Bounds on the charge dispersion of a superconducting island with Josephson energy 3 cos φ + 2 cos 4φ − 6 cos 6φ

A superconducting island has H = 4(n − g)² + V in units of its charging energy e²/2C, with V = 3 cos φ + 2 cos 4φ − 6 cos 6φ. The phase φ has period 2π, and n = −i d/dφ counts Cooper pairs, with no cut-off. The offset charge is g. Bound the charge dispersion, Δ, which is the ground energy at g = ½ minus that at g = 0.

Bounds, including derived ones, are rounded outwards (lower ones down, upper ones up). The relative width of Δ's interval comes from the printed numbers.

Gauging g away makes ψ periodic at g = 0 and antiperiodic at g = ½. Let E₀ be the lowest periodic level, and E₊ and E₋ the lowest even and odd antiperiodic ones, so that Δ = min(E₊, E₋) − E₀. In z = cos φ, V = −192z⁶ + 304z⁴ − 124z² + 3z + 8. Each of these states has the sign of a known function G, so μₜ = ∫zᵗ Gψ dφ are moments of a positive measure (Handy and Bessis). Write (H − E)Gh = GR, with primes for d/dz. Then ∫GRψ = 0 for h = zᵗ is their recursion, and their Hankel minors are nonnegative.
For E₀, with G = 1 and μ₀ = 1:
  R = (4z² − 4)h″ + 4zh′ + (−192z⁶ + 304z⁴ − 124z² + 3z + 8 − E)h
  −192μₜ₊₆ + 304μₜ₊₄ − 124μₜ₊₂ + 3μₜ₊₁ + [4(t² + 2) − E]μₜ − 4t(t − 1)μₜ₋₂ = 0
  μ₆ = (8 − E + 3μ₁ − 124μ₂ + 304μ₄)/192
  μ₇ = (12μ₁ − Eμ₁ + 3μ₂ − 124μ₃ + 304μ₅)/192
  μ₈ = (56 − 19E + 57μ₁ − 2068μ₂ − 12Eμ₂ + 36μ₃ + 4288μ₄)/2304
  μ₄μ₆ − μ₅² = (8μ₄ − Eμ₄ + 3μ₁μ₄ − 124μ₂μ₄ + 304μ₄² − 192μ₅²)/192 ≥ 0
For E₊, with G = cos(φ/2) and μ₀ = 1:
  R = (4z² − 4)h″ + (8z − 4)h′ + (−192z⁶ + 304z⁴ − 124z² + 3z + 9 − E)h
  −192μₜ₊₆ + 304μₜ₊₄ − 124μₜ₊₂ + 3μₜ₊₁ + [(4t² + 4t + 9) − E]μₜ − 4tμₜ₋₁ − 4t(t − 1)μₜ₋₂ = 0
  μ₆ = (9 − E + 3μ₁ − 124μ₂ + 304μ₄)/192
  μ₇ = (−4 + 17μ₁ − Eμ₁ + 3μ₂ − 124μ₃ + 304μ₅)/192
  μ₈ = (75 − 19E − 39μ₁ − 1960μ₂ − 12Eμ₂ + 36μ₃ + 4288μ₄)/2304
  μ₄μ₆ − μ₅² = (9μ₄ − Eμ₄ + 3μ₁μ₄ − 124μ₂μ₄ + 304μ₄² − 192μ₅²)/192 ≥ 0
For E₋, with G = sin(φ/2) and μ₀ = 1:
  R = (4z² − 4)h″ + (8z + 4)h′ + (−192z⁶ + 304z⁴ − 124z² + 3z + 9 − E)h
  −192μₜ₊₆ + 304μₜ₊₄ − 124μₜ₊₂ + 3μₜ₊₁ + [(4t² + 4t + 9) − E]μₜ + 4tμₜ₋₁ − 4t(t − 1)μₜ₋₂ = 0
  μ₆ = (9 − E + 3μ₁ − 124μ₂ + 304μ₄)/192
  μ₇ = (4 + 17μ₁ − Eμ₁ + 3μ₂ − 124μ₃ + 304μ₅)/192
  μ₈ = (75 − 19E + 153μ₁ − 1960μ₂ − 12Eμ₂ + 36μ₃ + 4288μ₄)/2304
  μ₄μ₆ − μ₅² = (9μ₄ − Eμ₄ + 3μ₁μ₄ − 124μ₂μ₄ + 304μ₄² − 192μ₅²)/192 ≥ 0

An h with R > 0 contradicts this, and so excludes E. For G = 1 and E = −1.3,
  h = z⁸ − 100z⁷ + 220z⁶ + 150z⁵ − 370z⁴ − 47z³ + 172.4z² − 98z + 149.2
  h′ = 8z⁷ − 700z⁶ + 1320z⁵ + 750z⁴ − 1480z³ − 141z² + 344.8z − 98
  h″ = 56z⁶ − 4200z⁵ + 6600z⁴ + 3000z³ − 4440z² − 282z + 344.8
  R = −192z¹⁴ + 19200z¹³ − 41936z¹² − 59200z¹¹ + 137796z¹⁰ + 67027z⁹ − 172895.5z⁸ − 33942z⁷ + 103595.2z⁶ + 8121z⁵ − 29682.8z⁴ − 1459.9z³ + 3326.92z² + 272.2z + 8.36
R is positive for −1 < z < 1, with minimum 1.6 at z ≈ −0.536. As h > 0 too, the local energy E + R/h exceeds E, and E₀ > −1.3 (Barta).
For G = 1 and E = −0.9,
  h = −z⁸ + 20z⁷ − 40z⁶ − 28.5z⁵ + 69.4z⁴ + 7.3z³ − 34.5z² + 21.46z − 27.56
  h′ = −8z⁷ + 140z⁶ − 240z⁵ − 142.5z⁴ + 277.6z³ + 21.9z² − 69z + 21.46
  h″ = −56z⁶ + 840z⁵ − 1200z⁴ − 570z³ + 832.8z² + 43.8z − 69
  R = 192z¹⁴ − 3840z¹³ + 7376z¹² + 11552z¹¹ − 25360.8z¹⁰ − 12548.6z⁹ + 32476.7z⁸ + 5610.88z⁷ − 19779.58z⁶ − 636.81z⁵ + 5780.92z⁴ − 156.77z³ − 708.43z² + 18.954z + 30.716
R is positive for −1 < z < 1, with minimum 0.062 at z ≈ −0.966. Here h < 0, so the local energy E + R/h is below E, and E₀ < −0.9.
For G = sin(φ/2) and E = −1.3,
  h = z⁶ − 1.5z⁴ + 0.2z³ + 0.72z² − 0.2z + 0.65
  h′ = 6z⁵ − 6z³ + 0.6z² + 1.44z − 0.2
  h″ = 30z⁴ − 18z² + 1.2z + 1.44
  R = −192z¹² + 592z¹⁰ − 38.4z⁹ − 718.24z⁸ + 102.2z⁷ + 458.38z⁶ − 66.1z⁵ − 146.53z⁴ + 14.62z³ + 17.896z² − 0.75z + 0.135
R is positive for −1 < z < 1, with minimum 0.023 at z ≈ −0.624. Also h > 0, so E₋ > −1.3.
For G = sin(φ/2) and E = −0.7,
  h = z⁸ + 50z⁷ − 160z⁶ − 40z⁵ + 282z⁴ − 17z³ − 132.3z² + 64z − 127
  h′ = 8z⁷ + 350z⁶ − 960z⁵ − 200z⁴ + 1128z³ − 51z² − 264.6z + 64
  h″ = 56z⁶ + 2100z⁵ − 4800z⁴ − 800z³ + 3384z² − 102z − 264.6
  R = −192z¹⁴ − 9600z¹³ + 31024z¹² + 22880z¹¹ − 102908z¹⁰ − 15093z⁹ + 131417.3z⁸ − 1259z⁷ − 78179.2z⁶ + 4982z⁵ + 21441.6z⁴ − 1601.8z³ − 2258.51z² + 101.4z + 82.5
R is positive for −1 < z < 1, with minimum 0.92 at z ≈ −0.974. Here h < 0, so the local energy E + R/h is below E, and E₋ < −0.7.
Together these prove only E₋ − E₀ < 0.6. The table has the best bounds found as more moments are used, each with an exactly checked h. Diagonalization guides the search for E.

moments up to | E₀ | E₊ | E₋ | Δ | seconds
z⁶ | [−8.8, 8.1] | [−7.8, 9.1] | [−7.8, 9.1] | ≤ 17.9 | 0.1
z⁸ | [−7.5, 4.9] | [−4.6, 8.6] | [−6.9, 5.0] | ≤ 12.5 | 0.09
z¹⁰ | [−6.8, 4.9] | [−4.0, 8.4] | [−6.6, 5.0] | ≤ 11.8 | 0.1
z¹² | [−2.0, 1.0] | [0.7, 2.7] | [−1.19, −0.02] | ≤ 1.98 | 0.1
z¹⁶ | [−1.20, −0.96] | [1.83, 2.11] | [−1.00, −0.75] | ≤ 0.45 | 0.2
z²⁰ | [−1.0803, −1.0778] | [1.9678, 1.9711] | [−0.8748, −0.8725] | [0.2030, 0.2078] | 0.3
z²⁴ | [−1.07914, −1.07892] | [1.969405, 1.969491] | [−0.873637, −0.873586] | [0.205283, 0.205554] | 0.5
z²⁸ | [−1.0790336, −1.0790308] | [1.9694489, 1.9694527] | [−0.8736141, −0.8736112] | [0.2054167, 0.2054224] | 0.7

The last interval for Δ has a width of 2.8×10⁻⁵ times its midpoint. At g = ½ the ground state is odd about φ = 0 in this gauge, and the first excitation energy lies in [2.8430601, 2.8430668].

The same method gives Δ as the capacitance is scaled, with V and the unit of energy kept.

factor | Δ
0.5 | [0.9038, 0.9051]
1 | [0.2054167, 0.2054224]
2 | [0.025879, 0.025920]
3 | [0.0054729, 0.0054746]